A quantum dot of 22 unit cubes in three layers

Layer 1:
· A · · ·
B C · · ·
· D E · ·
F G H · ·

Layer 2:
· I · · ·
J K · · ·
· L · · ·
M N O P ·

Layer 3:
· · · · ·
· Q · · ·
· R · · ·
· S T U V

Layers are stacked along z, with x to the right and y up the page. Bound the lowest eigenvalue λ of the continuum −∇² in the union of A to V, with ψ = 0 on its surface. Then bound the probabilities of some well-occupied cubes.

Bounds, including those on probabilities, are rounded outwards (lower ones down, upper ones up). Gaps and the probabilities' ranges come from the printed bounds.

Enlarging the dot lowers λ, so the enclosing 5×4×3 box gives λ ≥ π²(1/25 + 1/16 + 1/9) ≥ 2.108. The ball of the same volume 22, with a radius just under 1.7383, lies lower too (Faber–Krahn), so λ ≥ π²/1.7383² ≥ 3.266. Along a wall-to-wall chord of length ℓ, the kinetic energy is at least π²/ℓ² per unit probability. Summed over the axis-parallel chords through a point, 1/ℓ² is 1/16 + 1/16 + 1/9 = 17/72 in N; 1/16 + 1/9 + 1/9 = 41/144 in G and S; 1/16 + 1/9 + 1/4 = 61/144 in C, D and K; 1/9 + 1/9 + 1/4 = 17/36 in H; 1/16 + 1/9 + 1 = 169/144 in L, O and T; 1/9 + 1/9 + 1 = 11/9 in Q and R; and no less in A, B, E, F, I, J, M, P, U and V. So λ ≥ 17π²/72 ≥ 2.330.

A plane section, which costs at least its own lowest level (certified separately), can replace two of the chords. Each cube then pays for its section and for the chord normal to it.

normal | sections and their lower bounds | a cheapest cube | λ ≥
x | ACDGIKLNQRS 1.94; EHOT 9.35; BJ, FM, PU 12.33; V 19.73 | N: 1.94 + π²/16 | 2.55
y | FGHMNOPSTUV 2.29; BCJKQ 4.69; DELR 9.35; AI 12.33 | G: 2.29 + π²/16 | 2.90
z | ABCDEFGH 4.44; IJKLMNOP 7.71; QRSTUV 9.15 | C: 4.44 + π²/9 | 5.53

The inscribed 1×3×3 box CDGKLNQRS gives λ ≤ 11π²/9 ≤ 12.07. A better trial state mixes the normalized ground states of four boxes, each extended by zero: u₁ on CDGKLNQRS (1×3×3, level 12.07), u₂ on FGHMNO (3×1×2, level 13.44), u₃ on NOPSTU (3×1×2, level 13.44) and u₄ on DEGH (2×2×1, level 14.81). Where they overlap, (∫uᵢuⱼ, ∫∇uᵢ·∇uⱼ) is (0.207, 0.684) for u₁u₂; (0.103, 0.342) for u₁u₃; (0.174, 0.812) for u₁u₄; (0.193, 1.46) for u₂u₃; (0.291, 1.77) for u₂u₄. These are rounded to the safe side, and ψ = 10u₁ + 7u₂ + 4u₃ + 4u₄ has ∫ψ² ≥ 259.244 and ∫|∇ψ|² ≤ 2686.52, so λ ≤ 10.37.

Hersch's method gives each shared face its own number p, and adds p∫ψ² over that face to the energy on one side and −p∫ψ² on the other, which changes nothing in total. Each cube then separates into intervals with these Robin coefficients at their ends (∞ at walls), and λ is at least the lowest cube's level. The table gives each interval's two coefficients and its ground state, with rounded constants and coordinates measured within the cube, and adds up the exact levels, each rounded down.

cube | x ends: ground state | y | z | level ≥
A | (∞, ∞): sin(πx) | (−1.9, ∞): sinh(1.80(1−y)) | (∞, −0.4): sin(1.26z) | 9.86 − 3.24 + 1.59 = 8.21
B | (∞, −2): sinh(1.92x) | (∞, ∞): sin(πy) | (∞, −0.2): sin(1.43z) | −3.67 + 9.86 + 2.05 = 8.24
C | (2, ∞): sin(2.29(1−x)) | (−0.5, 1.9): sin(0.552(1−y) + 0.28) | (∞, 0): sin(πz/2) | 5.23 + 0.30 + 2.46 = 7.99
D | (∞, 1.8): sin(2.25x) | (−0.6, 0.5): cosh(0.643(1−y) + 1.0) | (∞, 0.5): sin(1.84z) | 5.04 − 0.42 + 3.37 = 7.99
E | (−1.8, ∞): sinh(1.68(1−x)) | (−0.6, ∞): sin(1.05(1−y)) | (∞, ∞): sin(πz) | −2.82 + 1.10 + 9.86 = 8.14
F | (∞, −1.9): sinh(1.80x) | (∞, ∞): sin(πy) | (∞, −0.4): sin(1.26z) | −3.24 + 9.86 + 1.59 = 8.21
G | (1.9, 0.7): cos(1.40x − 0.94) | (∞, 0.6): sin(1.88y) | (∞, 0): sin(πz/2) | 1.95 + 3.53 + 2.46 = 7.94
H | (−0.7, ∞): sin(0.921(1−x)) | (∞, 0.6): sin(1.88y) | (∞, 0.6): sin(1.88z) | 0.84 + 3.53 + 3.53 = 7.90
I | (∞, ∞): sin(πx) | (−2.3, ∞): sinh(2.25(1−y)) | (0.4, ∞): sin(1.79(1−z)) | 9.86 − 5.06 + 3.20 = 8.00
J | (∞, −2.2): sinh(2.14x) | (∞, ∞): sin(πy) | (0.2, ∞): sin(1.69(1−z)) | −4.58 + 9.86 + 2.85 = 8.13
K | (2.2, ∞): sin(2.33(1−x)) | (0.1, 2.3): sin(1.18(1−y) + 0.47) | (0, 2): cos(1.08z) | 5.41 + 1.39 + 1.15 = 7.95
L | (∞, ∞): sin(πx) | (−1.2, −0.1): cosh(1.39(1−y) − 0.072) | (−0.5, 1.1): sin(0.204(1−z) + 0.18) | 9.86 − 1.93 + 0.04 = 7.97
M | (∞, −2.3): sinh(2.25x) | (∞, ∞): sin(πy) | (0.4, ∞): sin(1.79(1−z)) | −5.06 + 9.86 + 3.20 = 8.00
N | (2.3, 1.3): cos(1.63x − 0.95) | (∞, 1.2): sin(2.09y) | (0, 1.3): cos(0.943z) | 2.65 + 4.37 + 0.88 = 7.90
O | (−1.3, 2.5): sinh(1.23(1−x) + 0.54) | (∞, ∞): sin(πy) | (−0.6, 0.7): sinh(0.557(1−z) + 1.1) | −1.51 + 9.86 − 0.31 = 8.04
P | (−2.5, ∞): sinh(2.46(1−x)) | (∞, ∞): sin(πy) | (∞, 1.1): sin(2.06z) | −6.08 + 9.86 + 4.24 = 8.02
Q | (∞, ∞): sin(πx) | (−0.2, ∞): sin(1.43(1−y)) | (−2, ∞): sinh(1.92(1−z)) | 9.86 + 2.05 − 3.67 = 8.24
R | (∞, ∞): sin(πx) | (−1.1, 0.2): cosh(1.24(1−y) + 0.16) | (−1.1, ∞): sinh(0.553(1−z)) | 9.86 − 1.55 − 0.31 = 8.00
S | (∞, 1.6): sin(2.20x) | (∞, 1.1): sin(2.06y) | (−1.3, ∞): sinh(0.978(1−z)) | 4.83 + 4.24 − 0.96 = 8.11
T | (−1.6, 1.3): cosh(1.61(1−x) + 1.1) | (∞, ∞): sin(πy) | (−0.7, ∞): sin(0.921(1−z)) | −2.61 + 9.86 + 0.84 = 8.09
U | (−1.3, 3.4): sinh(1.19(1−x) + 0.37) | (∞, ∞): sin(πy) | (−1.1, ∞): sinh(0.553(1−z)) | −1.42 + 9.86 − 0.31 = 8.13
V | (−3.4, ∞): sinh(3.39(1−x)) | (∞, ∞): sin(πy) | (∞, ∞): sin(πz) | −11.51 + 9.86 + 9.86 = 8.21

Hence λ ≥ 7.90, set by H and N, which beats the planes' 5.53. Subdividing tightens this. Each row below uses the optimal p on its grid for the lower bound, and Rayleigh–Ritz with piecewise triquadratic functions for the upper one. Graded parts grow as 1:3:5 from both ends.

parts per side | numbers p | functions | lower | upper | gap/upper | time
1 | 32 | 65 | 7.99 | 9.21 | 13% | 9 ms
2 equal | 392 | 915 | 8.22 | 9.00 | 8.7% | 50 ms
4 equal | 3680 | 9191 | 8.53 | 8.92 | 4.4% | 0.8 s
4 graded | 3680 | 9191 | 8.63 | 8.89 | 2.9% | 0.7 s
6 graded | 13032 | 33275 | 8.74 | 8.88 | 1.6% | 7.2 s

Add a potential ±v where the ground state has probability P. As a trial state it gives λ(±v) ≤ λ ± vP, so with λ ≤ 8.88, Hersch's lower bounds on λ(+v) and λ(−v) confine P.

place | v | λ(+v) ≥ | λ(−v) ≥ | proved range of P | best trial state
N | 2 | 9.04 | 8.02 | 8.0% to 43.0% | 25.6%
G | 5 | 9.19 | 7.20 | 6.2% to 33.6% | 18.8%
D | 5 | 9.04 | 7.59 | 3.2% to 25.8% | 12.0%